Which operators carry a lower bound: one C–O σ bond and one C–S σ bond of the molecule C₂H₆OS₂ (SMILES CSOCS) with its S2–O–C4 angle at 95°

The molecule C₂H₆OS₂ (SMILES CSOCS, with its heavy atoms numbered from the left), with its S2–O–C4 angle set to 95°. Bond lengths in Å: O–C4 1.38; C4–S5 1.84. We keep 4 electrons in 4 atom-centred combinations of RHF/6-31G orbitals, and freeze the other 54. They are 1 = sp(O→C4), 2 = sp(C4→O), 3 = sp(C4→S5), 4 = sp(S5→C4).

Let a_p and b_p remove an up and a down electron from orbital p, and E_pq = a_p†a_q + b_p†b_q. Then H = Σ h_pq E_pq + ½ Σ (pq|rs) (E_pq E_rs − δ_qr E_ps) is defined by these rounded integrals, with h_pq = h_qp and (pq|rs) = (qp|rs) = (rs|pq). Any others are set to zero. That can drop small repulsion integrals, apart from their mean field, which we add to h. With that and the rounding, this H is only a model of the active space. Energies are in millihartree.
h11 = −2095, h22 = −1904, h33 = −1908, h44 = −1449, h12 = −533, h13 = −32, h14 = −22, h23 = −136, h24 = −31, h34 = −339
(11|11) = 1034, (11|22) = 527, (11|33) = 387, (11|44) = 236, (22|22) = 769, (22|33) = 623, (22|44) = 309, (33|33) = 747, (33|44) = 393, (44|44) = 566
(12|12) = 16, (13|13) = 3, (23|23) = 60, (24|24) = 2, (34|34) = 13
(11|12) = 10, (11|13) = −20, (11|14) = −2, (11|23) = 21, (11|24) = 11, (11|34) = −6, (22|12) = 32, (22|13) = 3, (22|23) = 18, (22|24) = 13, (22|34) = −5, (33|12) = 4, (33|13) = 11, (33|23) = 22, (33|24) = 5, (33|34) = 19, (44|13) = 5, (44|23) = 13, (44|24) = −9, (44|34) = 27
(12|23) = 5, (13|23) = −3, (23|24) = −3, (23|34) = 5

E₀ is the lowest energy of this finite-basis H for N↑ = 2 up and N↓ = 2 down electrons. Write u_p = a_p†a_p and d_p = b_p†b_p for the occupations. ⟨H⟩ is linear in the moments, the expectation values of normal-ordered products, which make up the reduced density matrices (RDMs). As H is real, we can take the state to be real, so that a product and its adjoint have the same moment. We also average every state over exchanging up and down, so that ⟨d1⟩ = ⟨u1⟩ and so on. Minimizing ⟨H⟩ over all values of the moments that meet a chosen set of necessary conditions is a semidefinite program, and gives a lower bound (the variational 2-RDM method, or bootstrap).

The N-representability conditions that we impose are:
- Sum rules: ⟨(N↑ − 2)X⟩ = ⟨(N↓ − 2)X⟩ = 0, where X is 1, a_p†a_q or b_p†b_q.
- The square O†O has ⟨O†O⟩ ≥ 0 for every real combination O of the operators in a chosen basis, so that their moment matrix ⟨A†B⟩ is positive semidefinite. It has a block for each way of changing N↑ and N↓, up to exchanging them: a†a (with b†b and 1), a†b, aa, ba, a†a†, a†b†, a and a†. Complete blocks give the P (pair), Q (hole pair) and G (particle–hole) conditions.

For a cubic operator O, the three-body terms cancel in the anticommutator {O†, O} = O†O + OO†, which we take as its square. So ⟨{O†, O}⟩ ≥ 0 is one more condition on the same moments (Erdahl). Cubic operators in the basis get blocks of their own, with entries ⟨{A†, B}⟩. The blocks are a†aa (with b†ba) and b†aa, which if complete give the T2 condition, and aaa and baa, which give T1.

This H is small enough to diagonalize, so we do that first. To make a trial state, we take the main kets of the exact lowest state, and optimize and round their amplitudes. This trial state, which we don't normalize, gives an upper bound. In its kets, pq creates the singlet pair a_p†b_q† + a_q†b_p†, and pp creates a_p†b_p†.
ψ = 500|11 34⟩ + 448|12 34⟩ + 412|11 33⟩ + 408|11 44⟩ + 386|12 44⟩ + 339|12 33⟩ + 270|22 34⟩ + 254|22 44⟩ + 194|22 33⟩ − 33|14 33⟩ + 24|13 44⟩ − 22|14 22⟩ − 17|24 33⟩ + 16|11 24⟩ − 13|13 22⟩ + 13|14 23⟩ + 13|23 44⟩ − 12|11 22⟩ + 7|11 23⟩ − 7|33 44⟩
Its energy is U ≈ −6311.457, and its correlation energy, counted from the determinant of its most occupied natural orbitals, is 31. The orbitals hold 1.25, 0.75, 0.96 and 1.04 electrons. By the gap we mean U minus the lower bound, and by a gain or loss a rise or fall of the lower bound. We also use E₀ to judge our progress and decide when to stop.

With every linear and quadratic operator in the basis the gap is 0.763, and we keep those throughout. We start with all 140 cubic operators as well. The bound is then −6311.460, and the gap is 0.003. The question is which of our operators the bound needs, if we let the gap grow to a limit of about 0.43. Choices are made before rounding, and ties or very near ties are broken arbitrarily. Gains, losses and computed bounds follow from the rounded gaps, so a very small gain or loss shows as zero. Moments, matrix entries, weights and other diagnostics are each rounded from unrounded values, so they can disagree in the last digits, or show as zero when small. Numbers are computed in floating point unless they are called proved. Proved bounds are rounded outwards, and the windows between them come from the printed numbers, as do percentages. By the minimizer we mean the optimal moments, taken near their analytic centre if they aren't unique.

block | operators | gap without it | gap with no other cubic block
a†aa | 88 | 0.028 | 0.003
b†aa | 24 | 0.003 | 0.028
aaa | 4 | 0.003 | 0.763
baa | 24 | 0.003 | 0.028

To make the search smaller, we first try removing each whole block, largest first, and do so unless the total loss would be too great. That removes blocks a†aa, aaa and baa, which leaves a gap of 0.028. We then try removing each operator in turn, and drop b1†a2a1, b1†a4a1, b3†a2a1, b4†a2a1 and b4†a4a2, which add little. That leaves a gap of 0.028. From here we remove one operator at a time. Removing an operator is like adding an infinite ε to its diagonal entry in the moment matrix. As ε grows, the bound falls at the rate Z, the operator's diagonal entry in the certificate's Gram matrix. But Z shrinks as other operators take over, at first over the range r = −Z/(dZ/dε). So Zr is a rough guide to the loss. It is usually too low, and far too low if the others can't take over fully. One extra solve gives Z and r for every operator, from the interior-point solver's Hessian on the central path at a barrier weight of gap/200. The first time, we try every removal by solving again. After that we try the four with the least Zr, five at random, and those that lost least when last tried. We take the one that loses least, and the tables show it with a random sample of the others that we tried.

Next we remove b2†a2a1, which leaves a gap of 0.029.

With 18 operators left, the gap is 0.029. We try 9 removals, and show 5.
operator | Z | r | Zr | loss
b1†a3a1 | 276 | 0.000009 | 0.002 | 0.002
b3†a3a1 | 199 | 0.000027 | 0.005 | 0.006
b3†a4a2 | 153 | 0.000024 | 0.004 | 0.006
b3†a4a3 | 850 | 0.000030 | 0.026 | 0.018
b4†a4a3 | 284 | 0.000008 | 0.002 | 0.002
We remove b4†a4a3, which takes two electrons from sp(C4→S5) and sp(S5→C4) and puts one into sp(S5→C4).

With 17 operators left, the gap is 0.031. We try 9 removals, and show 7.
operator | Z | r | Zr | loss
b1†a3a1 | 348 | 0.000040 | 0.014 | 0.008
b1†a4a2 | 151 | 0.000016 | 0.002 | 0.006
b2†a3a2 | 322 | 0.000062 | 0.020 | 0.029
b2†a4a3 | 504 | 0.000017 | 0.009 | 0.021
b3†a3a2 | 8.7 | 0.00016 | 0.001 | 0.016
b4†a3a1 | 93 | 0.000016 | 0.001 | 0.004
b4†a4a1 | 196 | 0.000042 | 0.008 | 0.005
We remove b4†a3a1, which takes two electrons from sp(O→C4) and sp(C4→S5) and puts one into sp(S5→C4).

With 16 operators left, the gap is 0.035. We try 11 removals, and show 6.
operator | Z | r | Zr | loss
b1†a3a1 | 373 | 0.000057 | 0.021 | 0.013
b2†a4a1 | 38 | 0.000028 | 0.001 | 0.010
b3†a3a1 | 186 | 0.000037 | 0.007 | 0.004
b3†a4a1 | 14 | 0.0038 | 0.053 | 0.046
b3†a4a2 | 293 | 0.000081 | 0.024 | 0.013
b4†a4a1 | 199 | 0.000061 | 0.012 | 0.006
We remove b3†a3a1, which takes two electrons from sp(O→C4) and sp(C4→S5) and puts one into sp(C4→S5). That makes b3†a4a2 matter more: its loss rises from 0.013 to 0.028.

With 15 operators left, the gap is 0.039. We try 13 removals, and show 6.
operator | Z | r | Zr | loss
b1†a3a1 | 349 | 0.00014 | 0.049 | 0.028
b1†a4a2 | 43 | 0.000031 | 0.001 | 0.014
b2†a3a1 | 535 | 0.00026 | 0.14 | 0.067
b2†a4a2 | 44 | 0.00011 | 0.005 | 0.125
b3†a4a3 | 1071 | 0.00018 | 0.19 | 0.115
b4†a4a1 | 22 | 0.0013 | 0.029 | 0.028
We remove b1†a4a2, which takes two electrons from sp(C4→O) and sp(S5→C4) and puts one into sp(O→C4). That makes b3†a4a2 matter more: its loss rises from 0.028 to 0.062.

With 14 operators left, the gap is 0.053. We try 12 removals, and show 6.
operator | Z | r | Zr | loss
b1†a3a2 | 228 | 0.00075 | 0.17 | 0.116
b2†a4a1 | 8.1 | 0.0051 | 0.041 | 0.064
b2†a3a2 | 341 | 0.00051 | 0.17 | 0.053
b2†a4a3 | 236 | 0.000055 | 0.013 | 0.035
b3†a4a2 | 356 | 0.00048 | 0.17 | 0.062
b4†a4a1 | 29 | 0.0032 | 0.093 | 0.062
We remove b2†a4a3, which takes two electrons from sp(C4→S5) and sp(S5→C4) and puts one into sp(C4→O).

With 13 operators left, the gap is 0.088. We try 8 removals, and show 5.
operator | Z | r | Zr | loss
b1†a3a1 | 371 | 0.00050 | 0.19 | 0.053
b2†a4a1 | 6.3 | 0.0055 | 0.035 | 0.056
b2†a3a2 | 306 | 0.00059 | 0.18 | 0.049
b3†a4a1 | 11 | 0.0061 | 0.067 | 0.112
b4†a4a1 | 29 | 0.0063 | 0.18 | 0.071
We remove b2†a3a2, which takes two electrons from sp(C4→O) and sp(C4→S5) and puts one into sp(C4→O). That makes b3†a4a2 matter more: its loss rises from 0.069 to 0.098.

With 12 operators left, the gap is 0.137. We try 11 removals, and show 6.
operator | Z | r | Zr | loss
b1†a3a2 | 195 | 0.00079 | 0.15 | 0.134
b1†a4a3 | 1225 | 0.00025 | 0.31 | 0.199
b2†a4a1 | 3.0 | 0.0055 | 0.017 | 0.032
b3†a3a2 | 8.8 | 0.012 | 0.11 | 0.168
b3†a4a3 | 879 | 0.00046 | 0.40 | 0.210
b4†a4a1 | 30 | 0.0058 | 0.17 | 0.110
We remove b2†a4a1, which takes two electrons from sp(O→C4) and sp(S5→C4) and puts one into sp(C4→O).

With 11 operators left, the gap is 0.169. We try 8 removals, and show 5.
operator | Z | r | Zr | loss
b1†a3a2 | 188 | 0.00066 | 0.12 | 0.111
b1†a4a3 | 1236 | 0.00028 | 0.35 | 0.200
b3†a3a2 | 8.5 | 0.012 | 0.10 | 0.157
b3†a4a2 | 333 | 0.00084 | 0.28 | 0.069
b4†a3a2 | 183 | 0.0012 | 0.22 | 0.070
We remove b3†a4a2, which takes two electrons from sp(C4→O) and sp(S5→C4) and puts one into sp(C4→S5).
The new minimizer has ⟨a1†b3†b4a2⟩ = 0.2440 (0.2430 in ψ; coefficient 0 in ⟨H⟩). For A = b3†a4a2, B = b4†a3a2, C = b4†a4a1 and D = b1†a3a1,
⟨{A†, A}⟩ = ⟨u3⟩ + ⟨u2u4⟩ − ⟨u2d3⟩ − ⟨u3d4⟩ = 0.20898
⟨{A†, B}⟩ = −⟨a3†b3†b4a4⟩ = −0.199640, ⟨{B†, B}⟩ = ⟨u4⟩ + ⟨u2u3⟩ − ⟨u2d4⟩ − ⟨u3d4⟩ = 0.19450
⟨{A†, C}⟩ = −⟨a1†b3†b4a2⟩ = −0.24404, ⟨{B†, C}⟩ = ⟨a1†a4†a3a2⟩ = 0.22652, ⟨{C†, C}⟩ = ⟨u4⟩ + ⟨u1u4⟩ − ⟨u1d4⟩ − ⟨u4d4⟩ = 0.3028
⟨{A†, D}⟩ = 0, ⟨{B†, D}⟩ = −⟨a1†b2†b1a4⟩ = 0.0151, ⟨{C†, D}⟩ = −⟨a1†b4†b3a4⟩ = 0.0151, ⟨{D†, D}⟩ = ⟨u1⟩ + ⟨u1u3⟩ − ⟨u1d1⟩ − ⟨u1d3⟩ = 0.268
So O = A + 0.7B + 0.29C − 0.06D has ⟨{O†, O}⟩ = −0.00015, against 0.00022 in ψ.

With 10 operators left, the gap is 0.238. We try 7 removals, and show 6.
operator | Z | r | Zr | loss
b1†a3a1 | 64 | 0.0018 | 0.12 | 0.063
b2†a3a1 | 339 | 0.00035 | 0.12 | 0.085
b2†a4a2 | 48 | 0.0040 | 0.19 | 0.262
b3†a4a1 | 6.9 | 0.0064 | 0.044 | 0.087
b4†a4a1 | 1.7 | 0.012 | 0.020 | 0.044
b4†a3a2 | 1.2 | 0.0070 | 0.008 | 0.019
We remove b4†a3a2, which takes two electrons from sp(C4→O) and sp(C4→S5) and puts one into sp(S5→C4).

With 9 operators left, the gap is 0.257. We try 8 removals, and show 6.
operator | Z | r | Zr | loss
b1†a3a1 | 61 | 0.0017 | 0.10 | 0.060
b1†a3a2 | 167 | 0.00057 | 0.10 | 0.069
b2†a3a1 | 325 | 0.00032 | 0.10 | 0.086
b2†a4a2 | 47 | 0.0039 | 0.18 | 0.263
b3†a3a2 | 7.1 | 0.013 | 0.092 | 0.155
b3†a4a3 | 933 | 0.00052 | 0.49 | 0.205
We remove b1†a3a1, which takes two electrons from sp(O→C4) and sp(C4→S5) and puts one into sp(O→C4). That makes b3†a3a2 matter more: its loss rises from 0.155 to 0.206.

With 8 operators left, the gap is 0.317. We try 6 removals.
operator | Z | r | Zr | loss
b1†a3a2 | 2.0 | 0.018 | 0.036 | 0.075
b2†a3a1 | 4.1 | 0.010 | 0.041 | 0.085
b3†a4a1 | 5.4 | 0.0074 | 0.040 | 0.093
b3†a3a2 | 7.5 | 0.013 | 0.10 | 0.206
b3†a4a3 | 917 | 0.0010 | 0.92 | 0.340
b4†a4a1 | 0.69 | 0.085 | 0.059 | 0.122
We remove b1†a3a2, which takes two electrons from sp(C4→O) and sp(C4→S5) and puts one into sp(O→C4).

Every removal that we try now would take the gap past our limit, so we stop. A check of all the removals shows that the cheapest, of b2†a3a1, would raise it to 0.445. We end with these 7 cubic operators, for which the bound is −6311.849 and the gap is 0.392:
Block b†aa: b1†a4a3, b2†a3a1, b2†a4a2, b3†a4a1, b3†a3a2, b3†a4a3, b4†a4a1

Losses don't add. Two operators that can stand in for each other lose more together than the sum, and two that need each other lose less. We try all 21 pairs that share an orbital or a block. These are the three that lose most relative to the sum, the two that lose least, and three more at random:
A | B | without A | without B | without both
b1†a4a3 | b2†a4a2 | 0.194 | 0.172 | 0.288
b1†a4a3 | b3†a3a2 | 0.194 | 0.186 | 0.230
b2†a3a1 | b2†a4a2 | 0.053 | 0.172 | 0.321
b2†a4a2 | b3†a4a3 | 0.172 | 0.269 | 0.288
b2†a4a2 | b4†a4a1 | 0.172 | 0.120 | 0.230
b3†a4a1 | b3†a3a2 | 0.088 | 0.186 | 0.344
b3†a4a1 | b3†a4a3 | 0.088 | 0.269 | 0.308
b3†a4a1 | b4†a4a1 | 0.088 | 0.120 | 0.196

For comparison, a greedy search upwards from no cubic operators picks these, with the gap after each: b1†a3a1, b1†a4a2, b3†a3a1, b4†a2a1 and b4†a4a3 → 0.489; b2†a2a1 → 0.386; b3†a3a2 → 0.291.

The dual solution is a certificate: it writes ⟨H⟩ as the bound plus nonnegative terms, such as weighted squares. A term's slack is its value in ψ, so the slacks add up to the gap and show where the bound, or ψ, falls short. In a tight certificate, an operator's square can therefore have a large weight only if the operator nearly annihilates ψ. A certificate's split into squares isn't unique, so squares that we quote in different places can come from different splits.

The sum-of-squares certificate for the conditions that we chose, rounded to rational numbers and verified in exact arithmetic, proves E₀ ≥ −6311.849. These are some of its main squares:
weight | operator | slack
846 | u1 − 0.64 a1†a2 + 0.6 u4 − 1.67 + … | 0.034
654 | d1 − 0.71 b1†b2 + 0.51 d4 − 1.13 + … | 0.021
412 | d3 + 0.98 u3 + 0.37 b4†b3 − 1.16 + … | 0.056
219 | d4 − 0.56 b4†b3 + 0.46 b3†b4 − 0.69 + … | 0.044
196 | u4 − 0.68 a4†a3 + 0.55 a3†a4 − 0.41 + … | 0.033
1029 | b3†a4a3 − 0.06 b2†a4a2 − 0.06 b3†a3a2 + 0.05 b2†a3a1 + … | 0.048
The operator d1 − 1.3 b1†b2 takes an electron from the antibonding combination of sp(O→C4) and sp(C4→O), φ1 − 1.3φ2 (where φ_p is orbital p), which holds only 0.008 down electrons. So its square averages to only 0.021 in ψ, against 0.62 for d1 alone.
The operator d4 − b4†b3 takes an electron from the antibonding combination of sp(S5→C4) and sp(C4→S5), φ4 − φ3, which holds only 0.011 down electrons. So its square averages to only 0.022 in ψ, against 0.52 for d4 alone.
The operator u4 − a4†a3 takes an electron from the antibonding combination of sp(S5→C4) and sp(C4→S5), φ4 − φ3, which holds only 0.011 up electrons. So its square averages to only 0.022 in ψ, against 0.52 for u4 alone.

With the trial state, we have proved −6311.849 ≤ E₀ ≤ −6311.456, a window of 0.393, or 1.3% of ψ's correlation energy. Our earlier diagonalization gave E₀ ≈ −6311.459, so the lower bound is off by 0.390 and the upper by 0.003.